The third gap of the optical superlattice 0.6 cos 2x + 1.5 cos 4x + 1.5 cos 6x

An atom on the infinite line has H = −d²/dx² + V with V = 0.6 cos 2x + 1.5 cos 4x + 1.5 cos 6x, of period π, in recoil units. Bound the gap between bands 3 and 4.

Bounds are rounded outwards (lower ones down, upper ones up). Percentages, and bounds on the gap for this V, come from the printed numbers.

V is even, so by Floquet theory gap n lies between the levels aₙ and bₙ that grow out of cos nx and sin nx. Here they are a₃ and b₃, of antiperiod π. Subdividing the period proves V ≥ v = −2.25, against −3.6 from the amplitudes alone.

a₃ is the second level among cos x, cos 3x, cos 5x, …, where
V cos x = 0.3 cos x + 1.05 cos 3x + 1.5 cos 5x + 0.75 cos 7x
V cos 3x = 1.05 cos x + 0.75 cos 3x + 0.3 cos 5x + 0.75 cos 7x + 0.75 cos 9x
V cos 5x = 1.5 cos x + 0.3 cos 3x + 0.3 cos 7x + 0.75 cos 9x + 0.75 cos 11x
Twice the mean of f(H − E)g, for f and g up to cos 5x, is the matrix

  [1.3 − E, 1.05, 1.5]
  [1.05, 9.75 − E, 0.3]
  [1.5, 0.3, 25 − E]

At E = 9.864 its pivots in Gaussian elimination (exact in sign) are −8.56, 0.0147 and −0.492. As two are negative, min–max gives a₃ < 9.864. On the omitted waves H − E ≥ q² + v − E, where q ≥ 7 is the wave number. So the Schur complement is at least the matrix minus Σ uuᵀ/(q² + v − E), with u each wave's column of couplings. For the lower bound take E = 9.837:

omitted | u | denominator
cos 7x | (0.75, 0.75, 0.3) | 49 − 2.25 − 9.837 = 36.913
cos 9x | (0, 0.75, 0.75) | 81 − 2.25 − 9.837 = 68.913
cos 11x | (0, 0, 0.75) | 121 − 2.25 − 9.837 = 108.913

The entries that change are
(1, 1): −8.537 − 0.5625/36.913 ≈ −8.552239
(1, 2): 1.05 − 0.5625/36.913 ≈ 1.034761
(1, 3): 1.5 − 0.225/36.913 ≈ 1.493905
(2, 2): −0.087 − 0.5625/36.913 − 0.5625/68.913 ≈ −0.110401
(2, 3): 0.3 − 0.225/36.913 − 0.5625/68.913 ≈ 0.285742
(3, 3): 15.163 − 0.09/36.913 − 0.5625/68.913 − 0.5625/108.913 ≈ 15.147235

The pivots become −8.55, 0.0148 and 0.702. As only one is negative, a₃ ≥ 9.837.

b₃ is the second level among sin x, sin 3x, sin 5x, …, where
V sin x = −0.3 sin x − 0.45 sin 3x + 0.75 sin 7x
V sin 3x = −0.45 sin x − 0.75 sin 3x + 0.3 sin 5x + 0.75 sin 7x + 0.75 sin 9x
V sin 5x = 0.3 sin 3x + 0.3 sin 7x + 0.75 sin 9x + 0.75 sin 11x
Up to sin 5x the matrix is

  [0.7 − E, −0.45, 0]
  [−0.45, 8.25 − E, 0.3]
  [0, 0.3, 25 − E]

At E = 8.272 its pivots are −7.57, 0.00474 and −2.25. As two are negative, b₃ < 8.272. For the lower bound take E = 8.251:

omitted | u | denominator
sin 7x | (0.75, 0.75, 0.3) | 49 − 2.25 − 8.251 = 38.499
sin 9x | (0, 0.75, 0.75) | 81 − 2.25 − 8.251 = 70.499
sin 11x | (0, 0, 0.75) | 121 − 2.25 − 8.251 = 110.499

The entries that change are
(1, 1): −7.551 − 0.5625/38.499 ≈ −7.5656108
(1, 2): −0.45 − 0.5625/38.499 ≈ −0.4646108
(1, 3): 0 − 0.225/38.499 ≈ −0.0058443
(2, 2): −0.001 − 0.5625/38.499 − 0.5625/70.499 ≈ −0.0235896
(2, 3): 0.3 − 0.225/38.499 − 0.5625/70.499 ≈ 0.2861769
(3, 3): 16.749 − 0.09/38.499 − 0.5625/70.499 − 0.5625/110.499 ≈ 16.7335929

The pivots become −7.57, 0.00494 and 0.122. As only one is negative, b₃ ≥ 8.251.

So 1.565 ≤ a₃ − b₃ ≤ 1.613. With other numbers of waves in each sector:

waves | b₃ | a₃ | uncertainty/gap | time
2 | [8.249, 8.277] | [9.834, 9.879] | 4.6% | 2 ms
3 | [8.251, 8.272] | [9.837, 9.864] | 3.0% | 2 ms
4 | [8.2518, 8.2595] | [9.8388, 9.8463] | 0.96% | 2 ms
5 | [8.252065, 8.252076] | [9.839066, 9.839087] | 0.0020% | 2 ms
6 | [8.2520652, 8.2520681] | [9.8390670, 9.8390708] | 0.00042% | 2 ms

The gap therefore lies in [1.5869989, 1.5870056].

Perturbatively, a₃ − b₃ is about twice the amplitude for scattering from wave number −3 to 3. Keeping only forward steps:
−3 → −1 → 1 → 3: 0.3×0.3×0.3/(8×8) ≈ 0.000422
−3 → −1 → 3: 0.3×0.75/8 ≈ 0.0281
−3 → 1 → 3: 0.75×0.3/8 ≈ 0.0281
−3 → 3: 0.75
Twice their sum is about 1.61, which is 1.01 times the true value.

Changing one amplitude:

amplitude of cos 6x | a₃ − b₃
−1.5 | [−1.37, −1.36]
0 | [0.110, 0.111]
0.75 | [0.848, 0.849]
1.5 | [1.58, 1.59]
3 | [3.06, 3.07]
4.5 | [4.54, 4.55]

The change of sign proves that gap 3 closes for some amplitude between −1.5 and 0.